Confining the equilibrium size of ¹A₁g in two electrons on eight charges 1/3 (cube)

Two electrons move in the continuum around fixed point charges: X(1), X(2), X(3) and X(4) go round the base of a cube of edge R, and X(5), X(6), X(7) and X(8) lie above them in that order. In atomic units Ĥ = h₁ + h₂ + 1/r₁₂ + C/R, with h = −∇²/2 − (1/3)/r_X(1) − (1/3)/r_X(2) − (1/3)/r_X(3) − (1/3)/r_X(4) − (1/3)/r_X(5) − (1/3)/r_X(6) − (1/3)/r_X(7) − (1/3)/r_X(8). Here C/R is the centres' exact repulsion, so C is 12·(1/9)/1 + 12·(1/9)/1.414 + 4·(1/9)/1.732 ≈ 2.533. The point group is Oh, with X(1) at (0.50, −0.50, 0.50)R and the others placed by symmetry. E(R) is the lowest level in ¹A₁g (totally symmetric). Where is its minimum, with the shape held fixed?

Bounds are rounded outwards (lower ones down, upper ones up), C is rounded down in the bound for small R, and each chord's constant term comes from its rounded slope. Gaps and percentages come from the printed numbers, and the gaps are rounded up.

At each size, h is replaced by certified lower bounds on its levels, and 1/r₁₂ by the smaller (Q r₁₂ Q)⁻¹ on a set Q of orbital pairs. That is Bazley's lower bound on E, and it also gives a ρ below the next level. A normalized ψ of K correlated Gaussians gives the upper bound λ, with residual r = (Ĥ − λ)ψ. For a shift c that makes Ĥ + c positive, (Ĥ − E)(Ĥ − ρ)/(Ĥ + c) ≥ 0. This weighted form of Temple's inequality puts E within the gap μ(ρ + c)/(ρ − λ) of λ, for a certified μ ≥ ⟨r|(Ĥ + c)⁻¹|r⟩, rounded up far enough to cover the rounding of λ. An uncertified scan with a small basis locates the well and guides the choice of sizes. At R = 2.2, where ρ = −0.128 and c = 1.419:

K | λ | weighted gap
8 | −0.42751 | 0.000421·1.291/0.29951 ≤ 0.00182
16 | −0.427656 | 4.07×10⁻⁵·1.291/0.299656 ≤ 0.000176
32 | −0.4276689 | 4.56×10⁻⁶·1.291/0.2996689 ≤ 0.0000197

The well's lowest upper bound is U = −0.4276689, at R = 2.2. Other sizes, each with its own c, can do with fewer Gaussians where they lie well above that:

R | Bazley | ρ | K | λ | weighted gap | best lower bound L | seconds
0.7 | 0.3610 | 1.278 | 8 | 0.40381 | 0.000817·3.76/0.87419 ≤ 0.00352 | 0.40029 | 20
1.5 | −0.3877 | 0.072 | 8 | −0.37360 | 0.000409·1.794/0.44560 ≤ 0.00165 | −0.37525 | 16
2.08 | −0.4384 | −0.114 | 32 | −0.4267350 | 4.18×10⁻⁶·1.359/0.3127350 ≤ 0.0000182 | −0.4267532 | 73
2.178 | −0.4380 | −0.125 | 32 | −0.4276356 | 4.88×10⁻⁶·1.303/0.3026356 ≤ 0.0000211 | −0.4276567 | 73
2.2 | −0.4379 | −0.128 | 32 | −0.4276689 | 4.56×10⁻⁶·1.291/0.2996689 ≤ 0.0000197 | −0.4276886 | 68
2.227 | −0.4376 | −0.134 | 32 | −0.4276342 | 4.50×10⁻⁶·1.279/0.2936342 ≤ 0.0000197 | −0.4276539 | 71
2.33 | −0.4358 | −0.151 | 32 | −0.4268243 | 4.19×10⁻⁶·1.232/0.2758243 ≤ 0.0000188 | −0.4268431 | 76
3.1 | −0.4069 | −0.210 | 8 | −0.40241 | 0.000417·0.813/0.19241 ≤ 0.00177 | −0.40418 | 19
6.5 | −0.2805 | −0.253 | 8 | −0.27968 | 0.000468·0.388/0.02668 ≤ 0.00681 | −0.2805 | 20
14 | −0.1742 | −0.174 | 8 | −0.17349 | no bound | −0.1742 | 16

Scaling lengths by R turns R²Ĥ into a kinetic energy plus R times a fixed potential, so R²E is concave and lies above its chords. Between sizes a and b, R²(E − U) is therefore at least its own chord less |U|(R − a)(b − R). Give each size with L > U the reach w = R√((L − U)/|U|), rounded down. By Cauchy–Schwarz, E stays above U between two sizes whose reaches add up to more than the step between them:

R | L − U | w | w + next w, against the step
0.7 | 0.8279589 | 0.973 | 1.498 > 0.8
1.5 | 0.0524189 | 0.525 | 0.6212 > 0.58
2.08 | 0.0009157 | 0.0962 | 0.1078 > 0.098
2.178 | 0.0000122 | 0.0116 | —
2.2 | −0.0000197 | no reach | —
2.227 | 0.0000150 | 0.0131 | 0.1151 > 0.103
2.33 | 0.0008258 | 0.102 | 0.828 > 0.77
3.1 | 0.0234889 | 0.726 | 4.536 > 3.4
6.5 | 0.1471689 | 3.81 | 14.51 > 7.5
14 | 0.2534689 | 10.7 | —

For small R, uniting the centres and dropping the electrons' repulsion (1s², charge 8/3) gives E ≥ −64/9 + 2.5327/R, which is at least 1.33 up to R = 0.3. Its reach there is 0.608, and 1.581 > 0.4 joins it to R = 0.7. For large R, the lowest level of h is above −0.2093 at R = 14 and never falls on stretching (Lieb and Simon), so from there on E ≥ −0.4186 > U. Over all R, then, E is lowest between R = 2.178 and 2.227 (±1.1%). The chords there, rounded down to R²E ≥ 2.0644451 − 1.8792991R and 2.0813950 − 1.8870036R, keep E above −0.427690 and −0.427692, so that minimum is in [−0.427692, −0.4276689]. The minimum is between 0.3165577 and 0.316581 below separated centres with one 1s electron on a charge 1/3 and one 1s electron on another charge 1/3 (−1/18 − 1/18 = −1/9), a depth known to ±0.0037%. Other ways of breaking up, or of changing shape, may lie lower. Bazley's bounds alone first exceed U at R = 1.5 and 3.1, going outwards.